Closed-form bounds for a C₂₂H₁₆ non-Kekulé diradical with four hexagons in the Hubbard model

The molecule is C₂₂H₁₆, with the SMILES [CH2]C=C(c1ccccc1)c1cc2c3c(cccc3c1)C=C[CH]2. Its 22 carbons, numbered in that order, have one π orbital each, and the 25 bonds are 1–2–…–9, 10–11–…–19, 20–21–22, 3–10, 4–9, 10–19, 12–22, 13–18 and 14–20. The Hamiltonian is H = −t Σ hᵢⱼ + U Σ nᵢ↑nᵢ↓, where hᵢⱼ = Σσ (c†ᵢσ cⱼσ + h.c.) hops along a bond. Here t = 1 and U = 8, so energies are in units of t.

We bracket E₀, the lowest energy of this finite lattice model with 22 π electrons, from the bond graph and its spectrum. Working figures are rounded, while bounds come from interval arithmetic.

Bounds are rounded outwards (lower ones down, upper ones up), and working figures to the nearest. Gaps and percentages come from the printed bounds, and a percentage after “at least” is rounded down.

The graph is bipartite, with the 12 atoms 1, 3, 5, 7, 9, 11, 13, 15, 17, 19, 20 and 22 on one sublattice and 10 on the other, so by Lieb's theorem the ground state has spin 1. Its adjacency matrix A has two zero eigenvalues, and the others are ±x, where y = x² solves y¹⁰ − 25y⁹ + 265y⁸ − … + 750 = 0. So x = 2.493, 2.236, 1.860, 1.732, 1.525 and 1 (five times). Dropping the repulsion gives E₀ ≥ −2Σx ≥ −29.693.

At half filling the repulsion equals 4Σ(nᵢ − 1)². Give each atom all of its repulsion and half of each hop. Its d neighbours act as one orbital with hopping √d/2, so that star's lowest energy is 2 − √(4 + d). With one of degree 1, 14 of degree 2 and seven of degree 3, E₀ ≥ −0.2361 − 14×0.4495 − 7×0.6458 = −11.0497.

Langer and Mattis's bound splits H − 44 by spin, into two copies of Tσ + 2Σsᵢ(nᵢσ − ½), where Tσ is one spin's hopping and sᵢ = 2nᵢ,−σ − 1 = ±1 is conserved. With s the diagonal matrix of those signs, each is at least −½tr√(A² + 4 − 2(As + sA)). Changing sign on one sublattice reverses only the last term, so by concavity it can be dropped:
E₀ ≥ 44 − tr√(A² + 4) ≈ 44 − 2(3.196 + 3.000 + 2.731 + 2.646 + 2.515 + 5×2.236) − 2×2 = −10.536, and the certified bound is E₀ ≥ −10.537.

For upper bounds, let the two spins fill the negative levels of −A with opposite staggered potentials ±Δ. At Δ = 3.7, with ω = √(x² + Δ²), each eigenvalue ±x contributes −x²/ω to the hopping energy and Δ/ω to the total staggered moment.

x | eigenvalues | ω | x²/ω | Δ/ω
2.493 | 2 | 4.462 | 1.393 | 0.829
2.236 | 2 | 4.323 | 1.157 | 0.856
1.860 | 2 | 4.141 | 0.835 | 0.894
1.732 | 2 | 4.085 | 0.734 | 0.906
1.525 | 2 | 4.002 | 0.581 | 0.925
1.000 | 10 | 3.833 | 0.261 | 0.965
0.000 | 2 | 3.700 | 0.000 | 1.000

The hopping energy is −12.010, and the moment per atom is m = 0.9305. Each atom's double occupancy is (1 − mᵢ²)/4, and uneven moments only lower the total, so this spin-density wave's repulsion is at most 44(1 − m²) ≈ 5.903, and E₀ ≤ −6.107. A self-consistent unrestricted determinant reaches −6.117, with |n↑ − n↓| = 0.97 (1), 0.94 (2, 5, 6, 7, 8, 9, 11, 15, 16, 17, 19, 20, 21, 22) and 0.91 (3, 4, 10, 12, 13, 14, 18) on the atoms in brackets.

A product of singlets puts the six-electron ground state on the hexagons {4, 5, 6, 7, 8, 9} and {10, 11, 12, 13, 18, 19} (at most −2.0481 each) and the two-electron one on 2–3, 14–20, 16–17 and 21–22 (4 − √20 = −0.4721 each), and leaves one electron on each of atoms 1 and 15. The other nine bonds average to zero, so E₀ ≤ −5.984.

With the unrestricted determinant, −10.537 ≤ E₀ ≤ −6.117, a gap of 72% of that state's binding energy from separate atoms. A matrix-product state of bond dimension 200 reaches −7.876, so at least 39% of that gap is on the upper side. The ground state is also a trial state at any other U′, with energy E₀ + (U′ − 8)D, where D = Σ⟨nᵢ↑nᵢ↓⟩. Langer and Mattis's bound is −16.284 at U′ = 4 and −5.189 at U′ = 18.5, so (−5.189 + 7.876)/10.5 ≤ D ≤ (−7.876 + 16.284)/4. The mean double occupancy D/22 therefore lies between 0.011 and 0.096.